Concavity in a coupling for the spin-1 XXZ model on a square

The bonds ⟨ij⟩ are 1–2, 1–4, 2–3, 3–4. H = Σ J [SᵢˣSⱼˣ + SᵢʸSⱼʸ + Δ SᵢᶻSⱼᶻ], in the sector whose total Sᶻ is N below its maximum. Bound the lowest eigenvalue E(Δ) over the whole range given, and at its midpoint the ground-state mean O of dH/dΔ, which is Σ J SᵢᶻSⱼᶻ.
  (a) N = 4; J = 2; 1 ≤ Δ ≤ 3
  (b) N = 4; J = 2; −3 ≤ Δ ≤ −1
  (c) N = 4; J = 2; 1 ≤ Δ ≤ 5
  (d) N = 4; J = 2; −4 ≤ Δ ≤ 0

Bounds are rounded outwards (lower ones down, upper ones up). Percentages come from the rounded numbers as printed.

(a) Turn sites 1 and 3 by π about z, which reverses the sign of the transverse terms (Marshall). Label each site by its number m of steps down from Sᶻ = 1, and write each coefficient as ψ times the root of the product of the binomial coefficients C(2, m). No off-diagonal element is positive, so by Perron–Frobenius some ground state is nonnegative and has every symmetry. Up to the site permutations (1 2 3 4) and (1 3), and flipping all spins, the amplitudes (with their weights) are ψ₁ on 2200 (4), ψ₂ on 2110 (32), ψ₃ on 2101 (16), ψ₄ on 2020 (2), ψ₅ on 1111 (16). The weight w counts the configurations that share an amplitude, times that product. H is symmetric for the squared norm Σ wψ², and ⟨H⟩ = Σ wψ(Hψ)/Σ wψ². On the amplitudes, H acts as
  (Hψ)₁ = −8ψ₂
  (Hψ)₂ = −ψ₁ − 2Δψ₂ − 4ψ₃ − ψ₄ − 4ψ₅
  (Hψ)₃ = −8ψ₂
  (Hψ)₄ = −16ψ₂ − 8Δψ₄
  (Hψ)₅ = −8ψ₂

For any positive ψ, the lowest level is a weighted average of the entry-by-entry ratios Hψ/ψ, as the overlap of ψ with that nonnegative ground state shows. So the least ratio is a lower bound (Barta). Barta's bound at the two ends:
  at Δ = 1, ψ = (2, 3, 2, 12, 2) gives Hψ = (−24, −36, −24, −144, −24) and E ≥ −12
  at Δ = 3, ψ = (1, 3, 1, 48, 1) gives Hψ = (−24, −75, −24, −1200, −24) and E ≥ −25
A minimum of linear functions is concave, so in between E lies above the chord through these bounds: E ≥ −5.5 − 6.5Δ.

The trial state (1, 2, 1, 15, 1) gives
  E ≤ [−64 − 1536 − 256 − 960 − 256 + (−256 − 3600)Δ]/(4 + 128 + 16 + 450 + 16) = (−3072 − 3856Δ)/614,
so −18.500 ≤ E(2) ≤ −17.56. The midpoint's ground state is a trial state at both ends, so E(midpoint ± s) ≤ E(midpoint) ± sO. Thus (−25 + 17.56) ≤ O ≤ (−17.56 + 12), or −7.440 ≤ O ≤ −5.560. Numerically (uncertified) E(2) ≈ −17.668 and O ≈ −6.876, so the range is 27% of |O|.

(b) Now
  (Hψ)₁ = −8ψ₂
  (Hψ)₂ = −ψ₁ − 2Δψ₂ − 4ψ₃ − ψ₄ − 4ψ₅
  (Hψ)₃ = −8ψ₂
  (Hψ)₄ = −16ψ₂ − 8Δψ₄
  (Hψ)₅ = −8ψ₂

Barta's bound at the two ends:
  at Δ = −3, ψ = (53, 41, 53, 22, 53) gives Hψ = (−328, −253, −328, −128, −328) and E ≥ −328/53 ≥ −6.19
  at Δ = −1, ψ = (1, 1, 1, 1, 1) gives Hψ = (−8, −8, −8, −8, −8) and E ≥ −8
The chord gives E ≥ −8.905 − 0.905Δ.

The trial state (8, 7, 8, 5, 8) gives
  E ≤ [−1792 − 17248 − 7168 − 1120 − 7168 + (−3136 − 400)Δ]/(256 + 1568 + 1024 + 50 + 1024) = (−34496 − 3536Δ)/3922,
so −7.095 ≤ E(−2) ≤ −6.99. The ends then give (−8 + 6.99) ≤ O ≤ (−6.99 + 6.19), or −1.010 ≤ O ≤ −0.800. Numerically E(−2) ≈ −6.993 and O ≈ −0.896, so the range is 23% of |O|.

(c) Now
  (Hψ)₁ = −8ψ₂
  (Hψ)₂ = −ψ₁ − 2Δψ₂ − 4ψ₃ − ψ₄ − 4ψ₅
  (Hψ)₃ = −8ψ₂
  (Hψ)₄ = −16ψ₂ − 8Δψ₄
  (Hψ)₅ = −8ψ₂

Barta's bound at the two ends:
  at Δ = 1, ψ = (2, 3, 2, 12, 2) gives Hψ = (−24, −36, −24, −144, −24) and E ≥ −12
  at Δ = 5, ψ = (1, 2, 1, 52, 1) gives Hψ = (−16, −81, −16, −2112, −16) and E ≥ −528/13 ≥ −40.62
The chord gives E ≥ −4.845 − 7.155Δ.

The trial state (0, 1, 0, 15, 0) gives
  E ≤ [−480 − 480 + (−64 − 3600)Δ]/(32 + 450) = (−960 − 3664Δ)/482,
so −26.310 ≤ E(3) ≤ −24.79. The ends then give (−40.62 + 24.79)/2 ≤ O ≤ (−24.79 + 12)/2, or −7.915 ≤ O ≤ −6.395. Numerically E(3) ≈ −24.993 and O ≈ −7.601, so the range is 20% of |O|.

(d) Now
  (Hψ)₁ = −8ψ₂
  (Hψ)₂ = −ψ₁ − 2Δψ₂ − 4ψ₃ − ψ₄ − 4ψ₅
  (Hψ)₃ = −8ψ₂
  (Hψ)₄ = −16ψ₂ − 8Δψ₄
  (Hψ)₅ = −8ψ₂

Barta's bound at the two ends:
  at Δ = −4, ψ = (45, 31, 45, 14, 45) gives Hψ = (−248, −171, −248, −48, −248) and E ≥ −171/31 ≥ −5.52
  at Δ = 0, ψ = (29, 34, 29, 58, 29) gives Hψ = (−272, −319, −272, −544, −272) and E ≥ −319/34 ≥ −9.39
The chord gives E ≥ −9.39 − 0.9675Δ.

The trial state (8, 7, 8, 5, 8) gives
  E ≤ [−1792 − 17248 − 7168 − 1120 − 7168 + (−3136 − 400)Δ]/(256 + 1568 + 1024 + 50 + 1024) = (−34496 − 3536Δ)/3922,
so −7.455 ≤ E(−2) ≤ −6.99. The ends then give (−9.39 + 6.99)/2 ≤ O ≤ (−6.99 + 5.52)/2, or −1.200 ≤ O ≤ −0.735. Numerically E(−2) ≈ −6.993 and O ≈ −0.896, so the range is 52% of |O|.